Temple's bound by hand for the lowest Pᵉ level of charges −2, −1, +7 with masses 2, 3, ∞

Particles 1, 2 and 3 have charges −2, −1, +7 and masses 2, 3, ∞, and move in continuous space. With ħ = 1,
H = p₁²/4 + p₂²/6 − 14/r₁ − 7/r₂ + 2/r₁₂,
where r₁ and r₂ are measured from particle 3.
The Pᵉ sector has L = 1 and even parity. It has no s orbitals, so its continuum starts at E∞ = −49, the 2p energy of the pair (1, 3). Enclose its lowest level E₁ with a single exponential, relative to the binding energy B = E∞ − E₁.

Bounds are rounded outwards (lower ones down, upper ones up). Gaps and the final percentages come from the printed numbers.

The next level. Removing the positive term 2/r₁₂ lowers the first levels to −67.375 (2p2p), −343/6 (2p3p) and −53.5937… (2p4p). On 2p2p and 2p3p, r₁₂ has the matrix D ≈ [0.3034, −0.07135; −0.07135, 0.6269], and by Cauchy–Schwarz 1/r₁₂ is at least the operator that is D⁻¹ on them and 0 elsewhere (Bazley's projection). Adding 2D⁻¹ to their energies gives [−60.6018, 0.7709; 0.7709, −53.8886], with eigenvalues −60.689 and −53.801. 2p4p and the higher states stay put, so, rounding down, E₂ ≥ −53.81. With no level in between, (H − E₁)(H + 53.81) ≥ 0, which is Temple's E₁ ≥ ⟨H⟩ − σ²/(−53.81 − ⟨H⟩) for a state with ⟨H⟩ < −53.81 and variance σ².

An uncorrelated function. Take φ = A exp(−14r₁ − 9r₂), with wⱼ = xⱼ + iyⱼ, A = w₁z₂ − z₁w₂ and θᵢ the angle at particle i:
Hφ/φ = −62.5 − 1/r₂ + 2/r₁₂.
Here ⟨1/r₂⟩ = 4.5 and ⟨1/r₁₂⟩ ≈ 3.54695, so ⟨H⟩ ≈ −62.5000 − 4.5000 + 7.0939 = −59.9061, which rounds up to −59.906. Also ⟨1/r₁₂²⟩ ≈ 15.6836, ⟨1/r₂²⟩ = 27 and ⟨1/(r₂r₁₂)⟩ ≈ 18.5714. The covariances of 1/r₂ and 1/r₁₂ are
[6.750, 2.610; 2.610, 3.103].
Weighted by the coefficients in Hφ/φ, the diagonal gives 6.75 + 12.41 and the cross terms −10.44, so σ² ≈ 8.72. Subtracting 8.72/6.096 gives −61.34 ≤ E₁ ≤ −59.906.

A correlated function. Take φ = A exp(−14r₁ − 10r₂ + 0.6r₁₂):
Hφ/φ = −3949/60 − 1/(3r₂) + 1/r₁₂ + 4.2 cos θ₁ + 2 cos θ₂.
Here ⟨1/r₂⟩ ≈ 4.76768, ⟨1/r₁₂⟩ ≈ 3.57201, ⟨cos θ₁⟩ ≈ 0.553145 and ⟨cos θ₂⟩ ≈ 0.774403, so ⟨H⟩ ≈ −65.81667 − 1.58923 + 3.57201 + 2.32321 + 1.54881 = −59.96187, which rounds up to −59.9618. The covariances of 1/r₂, 1/r₁₂, cos θ₁ and cos θ₂ are
[7.7241, 2.6500, 0.37858, −0.36784; 2.6500, 3.0699, −0.12677, −0.17747; 0.37858, −0.12677, 0.13342, −0.025353; −0.36784, −0.17747, −0.025353, 0.064201].
Weighted by the coefficients in Hφ/φ, the diagonal gives 0.858 + 3.070 + 2.354 + 0.257 and the cross terms −4.537, so σ² ≈ 2.002. Subtracting 2.002/6.1518 gives −60.288 ≤ E₁ ≤ −59.9618.

For scale, a separate calculation with 91 Hylleraas terms gives −60.035088 ≤ E₁ ≤ −60.035066, whose upper end gives B ≈ 11.0. These are several choices of exp(−αr₁ − βr₂ + γr₁₂), some tuned on a coarse grid:
choice | α, β, γ | E₁ ≤ | σ² | E₁ ≥ | gap/B
hydrogenic | 14, 10.5, 0 | −59.545 | 14.83 | −62.14 | 0.24
tuned for ⟨H⟩ at γ = 0 | 13.5, 9, 0 | −59.930 | 9.22 | −61.44 | 0.14
tuned for Temple at γ = 0 | 14, 9, 0 | −59.906 | 8.72 | −61.34 | 0.13
tuned for ⟨H⟩ | 14, 9.5, 0.6 | −60.004 | 2.063 | −60.338 | 0.030
tuned for Temple | 14, 10, 0.6 | −59.9618 | 2.002 | −60.288 | 0.030
exact cusps | 14, 10.5, 1.2 | −59.839 | 8.29 | −61.22 | 0.13

One more term, ψ = (1 + t f) A exp(−14r₁ − 10r₂ + 0.6r₁₂), with t chosen for the lower bound:
f | t | E₁ ≤ | σ² | E₁ ≥ | gap/B
r₁₂² | −0.13 | −59.9488 | 1.98 | −60.272 | 0.029
r₁r₂ cos θ₃ | 0.51 | −59.967 | 1.68 | −60.240 | 0.025
(r₁ − r₂)² | 0.2 | −59.972 | 1.82 | −60.268 | 0.027
r₂² | 1 | −60.0144 | 1.532 | −60.262 | 0.023
The table leaves out f = r₁₂, r₁r₂, r₁, r₂ and (r₁₂ − r₂), each of which removes under 3% of the lower bound's error. For f = r₁r₂ cos θ₃, in Lehmann's form, E₁ ≥ −53.81 + ‖(H + 53.81)ψ‖²/⟨ψ|H + 53.81|ψ⟩ ≈ −53.81 − (39.85 − 1.148t + 0.9724t²)/(6.152 + 3.286e-4t − 0.02326t²), which at t = 0.51 is at least −60.240.

Measured from −60.035066, that function's upper bound is 0.62% of B higher and its lower bound 1.9% lower, against 67% without repulsion. Bazley's small matrix itself gives E₁ ≥ −60.69, which is 6.0% lower.